A two-dimensional donor in a disc with a harmonic potential: Temple and Lehmann bounds

In effective atomic units, H = −½∇² − 2/r + 0.03125r² acts in the 2D continuum region r < 2, with ψ = 0 at r = 2. States go as e^(imφ). Enclose E, the lowest level with m = −2. Levels are counted within that sector.

Bounds, including intermediate ones, are rounded outwards (lower ones down, upper ones up). Gaps and percentages come from the printed numbers.

If E < ρ ≤ E₂, the second level, then (H − E)(H − ρ) ≥ 0. That gives Temple's E ≥ ⟨H⟩ − variance/(ρ − ⟨H⟩) whenever ⟨H⟩ < ρ. The term 0.03125r² is at least 0. Removing the wall at r = 2 lowers every level, to the Coulomb level n = 2 + 3/2 = 7/2, so E₂ ≥ −2²/(2·3.5²) ≥ −0.1633. A share 0.19 of the kinetic energy holds −2/r above its level n = 5/2, −0.32/0.19. The other 0.81 sees the empty cavity, whose second level exceeds 8.856, so E₂ ≥ 0.81·8.856 − 0.32/0.19 ≥ 5.489. The tangent 2/r ≤ (7/8)/r² + 8/7 turns the empty cavity's Bessel order 2 into 3/2. That function's second positive zero exceeds 7.725, so E₂ ≥ 7.725²/8 − 8/7 ≥ 6.316. Rounding down, take ρ = 6.3.

Put r = 2x and write the radial function as r² f(x). On 0 < x < 1,
  Hf = [−x f″ − 5f′ − (8 − x³)f]/(8x).
The measure is x⁵ dx, and f needs f(1) = 0. The first three basis functions are
  f₁ = 1 − x,  Hf₁ = −(3/8)/x + 1 + (1/8)x² − (1/8)x³
  f₂ = x − x²,  Hf₂ = −(5/8)/x + 1/2 + x + (1/8)x³ − (1/8)x⁴
  f₃ = x² − x³,  Hf₃ = −3/2 + (13/8)x + x² + (1/8)x⁴ − (1/8)x⁵
i, j | ⟨fᵢ, fⱼ⟩ | ⟨fᵢ, Hfⱼ⟩ | ⟨Hfᵢ, Hfⱼ⟩
1, 1 | 1/168 | 47/4032 | 9517/177408
1, 2 | 1/252 | 509/55440 | 11801/192192
2, 2 | 1/360 | 901/110880 | 289643/3843840
1, 3 | 1/360 | 1637/221760 | 108607/1647360
2, 3 | 1/495 | 20297/2882880 | 483367/5765760
3, 3 | 1/660 | 1853/288288 | 632857/6589440

Alone, f₁ has ⟨H⟩ = 47/24 ≈ 1.958 and variance 5.177. Subtracting 5.177/4.342 ≈ 1.192 gives E ≥ 0.76.
The 2×2 secular equation 19360ε² − 193820ε + 256437 = 0 has roots 1.5690 and 8.4425 (rounded up), so E ≤ 1.5690. Lehmann's vector, which maximizes the Temple bound, is near
  f = 11f₁ − 8f₂ = 11 − 19x + 8x²,
  Hf = (7/8)/x + 7 − 8x + (11/8)x² − (19/8)x³ + x⁴,
with ⟨H⟩ = 69777/44264 ≈ 1.57638 and variance 0.05402. Subtracting 0.05402/4.724 ≈ 0.01144 gives E ≥ 1.5649.
The 3×3 secular equation ε³ − 27.9121ε² + 173.300ε − 206.891 ≈ 0 has roots 1.5673, 6.7303 and 19.615 (rounded up), so E ≤ 1.5673. Lehmann's vector is near
  f = 13f₁ − 12f₂ + 2f₃ = 13 − 25x + 14x² − 2x³,
  Hf = (21/8)/x + 4 − (35/4)x + (29/8)x² − (25/8)x³ + (7/4)x⁴ − (1/4)x⁵,
with ⟨H⟩ ≈ 1.5684326 and variance 0.013594. Subtracting 0.013594/4.7316 ≈ 0.0028730 gives E ≥ 1.56555.

More polynomials close the gap, which is given relative to Δ = E₂ − E ≈ 5.12:
functions | Ritz upper | Temple with Ritz's vector | Lehmann lower | gap/Δ | seconds
1 | 2.0 | 0.7 | 0.7 | 0.25 | 0.001
2 | 1.5690 | 1.5476 | 1.5649 | 8.0e-4 | 0.002
3 | 1.5673 | 1.5639 | 1.5656 | 3.3e-4 | 0.003
4 | 1.566875 | 1.566743 | 1.566834 | 8.0e-6 | 0.005
6 | 1.566868794 | 1.566868687 | 1.566868749 | 8.8e-9 | 0.007

The lower bound that each floor gives, with three functions (the last is min Hψ/ψ for a polynomial with one node):
floor | ρ | Lehmann
free atom | −0.1633 | no bound
shared kinetic energy | 5.489 | 1.56516
inverse-square tangent | 6.316 | 1.56560
local energy | 6.69 | 1.56586
At ρ = 6.3, raising the lower bound from 1.5656 to 1.566868749 closes 75% of the 3-function gap.

Local-energy bounds on the lowest level at four values of m:
m | lower | upper
0 | −7.9971 | −7.9970
1 | −0.4088 | −0.4087
2 | 1.5668 | 1.5669
3 | 3.5543 | 3.5544
So E lies above the lowest levels of m = 0 and 1, and below every level of m = 3.